Fermions at fillings 2/5, 3/7 and 3/5 of the lowest Landau level, with V₁ = 1

Spin-polarized fermions on the infinite plane are confined to the lowest Landau level, with ν particles per flux quantum. A pair with relative angular momentum m costs Vₘ, with V₁ = 1, and all others zero. We bound e, the least energy per particle, in this projected model.

Bounds are rounded outwards: lower ones down, and upper ones (the trial states' energies) up. Gaps and percentages come from the printed numbers.

The guiding centres Rⱼ have a structure factor s = ⟨|Σⱼ exp(ik·Rⱼ)|²⟩/N ≥ 0, averaged over angles and without the mean density's peak. Write x = k² and [f] = ∫s f exp(−x/2) dx. A particle has on average aₘ = 2ν − 2(−1)ᵐ + [Lₘ] ≥ 0 partners of relative angular momentum m, with Laguerre's Lₘ(x). The statistics make aₘ = 0 for even m. Pairs of holes can't be negative in number either, so aₘ ≥ 8 − 4/ν for odd m. With U = L₁ = 1 − x, e = ½ΣVₘaₘ = ν + 1 + [U]/2. Since s ≥ 0, any W ≤ U has [W] ≤ [U]. A certificate is a W whose moment the constraints bound from below. Interval arithmetic proves each inequality for all x > 0.

Those are the pair constraints. For three-fermion operators O, ⟨O†O + OO†⟩ ≥ 0 gives matrix conditions on the same unknowns. T2 is for a pair with odd m and a hole with angular momentum j about it, up to some m + j. Its diagonal is aₘ/4 + [ψ] ≥ 1, where ψ = 2(i!/(i + l)!) xˡ Lᵢ⁽ˡ⁾(x)² exp(−x/2), i = min(m, j) and l = |m − j|. T1 is for three particles, up to some total angular momentum, and starts with 3a₁ + a₃ ≥ 16 − 16/(3ν).

ν = 2/5. No short certificate was found that gains much.

ν = 3/7. No short certificate was found that gains much.

ν = 3/5. Take W = U.

So [W] = −28/15 + (a₁ − 4/3), and e ≥ 1.6 − 14/15 = 2/3.

Upper bounds come from Hartree–Fock states. Uniform occupation gives 2νΣVₘ, and each density wave adds its direct energy less its exchange. Laughlin's 1/p state has aₘ = 0 for m < p, so its energy is at most the largest that the constraints then allow.

State | ν = 2/5 | ν = 3/7 | ν = 3/5
uniform occupation | 0.800 | 0.858 | 1.200
stripes | 0.389 (period 3.7) | 0.456 (period 3.6) | 0.926 (period 3.7)
triangular Wigner crystal | 0.292 | 0.370 | 0.862 (of holes)
triangular crystal of 2-particle bubbles | 0.568 | 0.604 | 1.046 (of holes)
domains of Laughlin's 1/3 and 2/3 | 0.334 | 0.445 | 0.889

Optimized lower bounds follow, first from the pair constraints up to a given m, and last with one group of them left out.

Constraints | ν = 2/5 | ν = 3/7 | ν = 3/5 | Time
m ≤ 1 | 0 | 0 | 0.666 | <0.01 s
m ≤ 3 | 0 | 0 | 0.666 | <0.01 s
m ≤ 5 | 0 | 0 | 0.666 | <0.01 s
m ≤ 7 | 0 | 0 | 0.666 | 0.01 s
m ≤ 11 | 0 | 0 | 0.666 | 0.02 s
m ≤ 15 | 0 | 0 | 0.666 | 0.03 s
m ≤ 19 | 0 | 0 | 0.666 | 0.03 s
pairs and T1 to 15 | 0 | 0 | 0.666 | 0.05 s
pairs and T2 to 4 | 0 | 0 | 0.666 | 0.04 s
pairs and T2 to 10 | 0.013 | 0.108 | 0.675 | 0.5 s
pairs and T1 to 15 and T2 to 16 | 0.026 | 0.120 | 0.684 | 1.3 s
m ≤ 19 without aₘ ≥ 0 | −0.302 | −0.193 | 0.666 | –
m ≤ 19 without hole pairs | – | – | 0.465 | –

With gaps relative to the best trial energy:
At ν = 2/5, 0.026 ≤ e ≤ 0.292 (91%); T1 and T2 close 8.9% of the gap that pairs leave.
At ν = 3/7, 0.120 ≤ e ≤ 0.370 (68%); T1 and T2 close 32% of the gap that pairs leave.
At ν = 3/5, 0.684 ≤ e ≤ 0.862 (21%); T1 and T2 close 9.2% of the gap that pairs leave.

The first amplitudes at the relaxations' optima are uncertified. They're left out for ν = 2/5 and ν = 3/7.

m | 1 | 3 | 5 | 7
ν = 3/5: aₘ with pair constraints | 1.33 | 3.28 | 2.13 | 2.63
with T1 and T2 | 1.37 | 3.37 | 2.42 | 1.75
in the best trial state | 1.72 | 2.68 | 2.74 | 2.19